The best shape of cluster for the t–J model on the triangular bilayer at n = 1/3

Spin-½ electrons move on an infinite two-dimensional lattice with sites A and B in each cell, and the operators c are projected so that no site is doubly occupied. Each cell's bonds, with the far end's cell offset in brackets, are of two types:
  α: A–A(1,0), B–B(1,0), A–A(0,1), B–B(0,1), A–A(1,1), B–B(1,1), with t = 1, J = 1.5
  β (between the layers): A–B, with t = 1.5, J = 3.38
Each site has seven bonds.

  H = Σ_bonds [−t T_ij + J(S_i·S_j − (1/4) n_i n_j)],

with T_ij = Σ_σ (c†_iσ c_jσ + h.c.), n_i = n_i↑ + n_i↓ and S_i the spin at i. There are n = 1/3 electrons per site, or 2/3 per cell, and e is the ground-state energy per site.

Which of these clusters of six sites gives the highest lower bound on e? Sites are named by position, so B10 is site B of cell (1,0).
  (a) A00 B00 A01 A12 A13 A22
  (b) A00 B00 A01 A02 A12 A22
  (c) A00 B00 A01 A02 B11 A12
  (d) A00 B00 A01 A11 A12 A21
  (e) A00 A01 A11 B11 A21 A22
  (f) A00 B00 A01 A10 A11 A12
  (g) A00 B00 A01 A10 A11 B11
  (h) A00 B00 A01 B10 A11 B11
  (i) A00 B00 A01 B01 A11 B11

Bounds are rounded outwards (lower ones down, upper ones up). Gaps come from the printed numbers.

Averaging a ground state over the lattice's symmetries keeps its energy and gives equivalent terms equal means. All sites are equivalent. So if a cluster operator h has the same total coefficient, for each type of term, as one cell of H − μ Σ n_i, then 2e − (2/3)μ = ⟨h⟩, which is at least the lowest level λ of h over all sectors of particle number and Sᶻ. Each bound has its own best μ, and a cluster's means refer to a mixture of the lowest states of h with the right density. A cell has six α bonds and one β bond, so with the sites numbered as listed, equal weights are:
cluster | bonds | shape | weight of a bond (α, β) | of a site
(a) | α 13 34 45 46, β 12 | tree | 3/2, 1 | 1/3
(b) | α 13 34 35 45 56, β 12 | triangle, three dangling sites | 6/5, 1 | 1/3
(c) | α 13 25 34 36 46, β 12 | triangle, three dangling sites | 6/5, 1 | 1/3
(d) | α 13 14 34 35 45 46, β 12 | two triangles, two dangling sites | 1, 1 | 1/3
(e) | α 12 13 23 35 36 56, β 34 | two triangles, one dangling site | 1, 1 | 1/3
(f) | α 13 14 15 35 36 45 56, β 12 | three triangles, one dangling site | 6/7, 1 | 1/3
(g) | α 13 14 15 26 35 45, β 12 56 | two triangles, 4-ring | 1, 1/2 | 1/3
(h) | α 13 15 24 26 35 46, β 12 56 | two triangles, 4-ring | 1, 1/2 | 1/3
(i) | α 13 15 24 26 35 46, β 12 34 56 | two triangles, three 4-rings | 1, 1/3 | 1/3

Upper bounds come from trial states. Uncorrelated sites, filled at random, have energy −619/3600. A Fermi sea with one fixed spin direction on each site (a net spin of 0.17 per site) gives e ≤ −1.1130. Separate strips holding 5/7 of the bonds, in matrix-product states of bond dimension 120, give e ≤ −1.3916. A gap is the distance from a lower bound to −1.3916, relative to the energy −619/3600 + 1.3916 ≈ 1.2197 gained over the uncorrelated sites.

Each bound is at its best μ. N lists the particle numbers in one optimal mixture, with uncertified probabilities.
cluster | equal weights | optimized weights | gap | N | seconds
(a) | −2.6327 | −2.4158 | 84% | 2 (0.999), others (0.001) | 0.2
(b) | −2.6036 | −2.4142 | 84% | 2 | 0.3
(c) | −2.5679 | −2.4145 | 84% | 2 (0.999), others (0.001) | 0.3
(d) | −2.6592 | −2.4137 | 84% | 2 | 0.3
(e) | −2.6407 | −2.4151 | 84% | 2 | 0.1
(f) | −2.5729 | −2.4135 | 84% | 2 | 0.5
(g) | −2.5625 | −2.4151 | 84% | 2 | <0.1
(h) | −2.4752 | −2.4344 | 85% | 2 | 0.1
(i) | −2.4344 | −2.4344 | 85% | 2 | <0.1

Cluster (f) is best after optimization, while with equal weights (i) is best. More bonds do not settle it: (i) has 9, against 8 in (f). Reweighting helps (d) most, by 0.2455.

For (f), at μ = −6.54, h is the sum over rows of the coefficient times the average of the operators.
operators | equal share | mean at equal shares (uncertified) | optimized coefficient, rounded
T_ij on α bonds, total −6:
  T_13 | 1/7 | 0.60 | 0
  T_14 | 1/7 | 0.54 | −0.8
  T_15 | 1/7 | 0.61 | 0.68
  T_35 | 1/7 | 0.58 | 0
  T_36 | 1/7 | 0.44 | 0
  T_45 | 1/7 | 0.50 | −5.3
  T_56 | 1/7 | 0.47 | −0.58
S_i·S_j on α bonds, total 9:
  S_1·S_3 | 1/7 | −0.09 | 0.45
  S_1·S_4 | 1/7 | −0.05 | 2.26
  S_1·S_5 | 1/7 | −0.13 | 0.89
  S_3·S_5 | 1/7 | −0.07 | −0.18
  S_3·S_6 | 1/7 | −0.02 | 0.17
  S_4·S_5 | 1/7 | −0.04 | 5.08
  S_5·S_6 | 1/7 | −0.03 | 0.33
n_i n_j on α bonds, total −2.25:
  n_1 n_3 | 1/7 | 0.13 | 0.48
  n_1 n_4 | 1/7 | 0.07 | −0.11
  n_1 n_5 | 1/7 | 0.17 | 2.5
  n_3 n_5 | 1/7 | 0.09 | 0.79
  n_3 n_6 | 1/7 | 0.03 | 0.53
  n_4 n_5 | 1/7 | 0.05 | −6.3
  n_5 n_6 | 1/7 | 0.04 | −0.14
n_i, total 13.08:
  n_1 | 1/6 | 0.54 | 1.51
  n_2 | 1/6 | 0.29 | 1.5
  n_3 | 1/6 | 0.34 | −0.47
  n_4 | 1/6 | 0.22 | 5.93
  n_5 | 1/6 | 0.43 | 4.43
  n_6 | 1/6 | 0.18 | 0.18
The terms that leave no choice add −1.5 T_12 + 3.38 S_1·S_2 − 0.845 n_1 n_2.
With 0, 1, 2, … electrons the lowest levels are about 0.00, −0.473, −0.475, −0.469, −0.05, 1.09, 3.44. The proved minimum gives e ≥ [−0.4748 − 6.54 × 2/3]/2 = −2.4174. A separate certificate, not shown, has less rounded coefficients, and its own minimum over all particle numbers gives −2.4135. Equal weights let ⟨n_1⟩ exceed ⟨n_6⟩ by 0.36, and the optimum brings both to about 0.33.

The gap 1.0219 of (f) splits among the terms of H by the difference of their uncertified means:
term | coefficient per site | mean in the bound | in the best trial state | part of the gap
T_ij on α bonds | −3 | 0.5350 | 0.2584 | 0.830
T_ij on β bonds | −0.75 | 0.5317 | 0.3550 | 0.133
S_i·S_j on α bonds | 4.5 | −0.0493 | −0.0177 | 0.142
n_i n_j on α bonds | −1.125 | 0.0657 | 0.0931 | −0.031
S_i·S_j on β bonds | 1.69 | −0.0506 | −0.0683 | −0.030
n_i n_j on β bonds | −0.4225 | 0.0674 | 0.1188 | −0.022

Two shapes can share H, each adding its own λ. Pairing (f) with (e) gives −2.4133, and pairing it with (a), (b), (c), (d), (g), (h) or (i) gains nothing at this precision.

Result: −2.4133 ≤ e ≤ −1.3916, a gap of 84%. The lower bound comes from pairing (f) with (e), by a separate certificate that is not shown. The best mean-field energy found, −1.1130, is too high by 0.2786 to 1.3003.

With J tripled, the optimized bounds become (a) −4.3159, (b) −3.9294, (c) −3.8474, (d) −3.5888, (e) −3.3430, (f) −3.3857, (g) −3.3764, (h) −3.7012 and (i) −3.6957, so now (e) is best.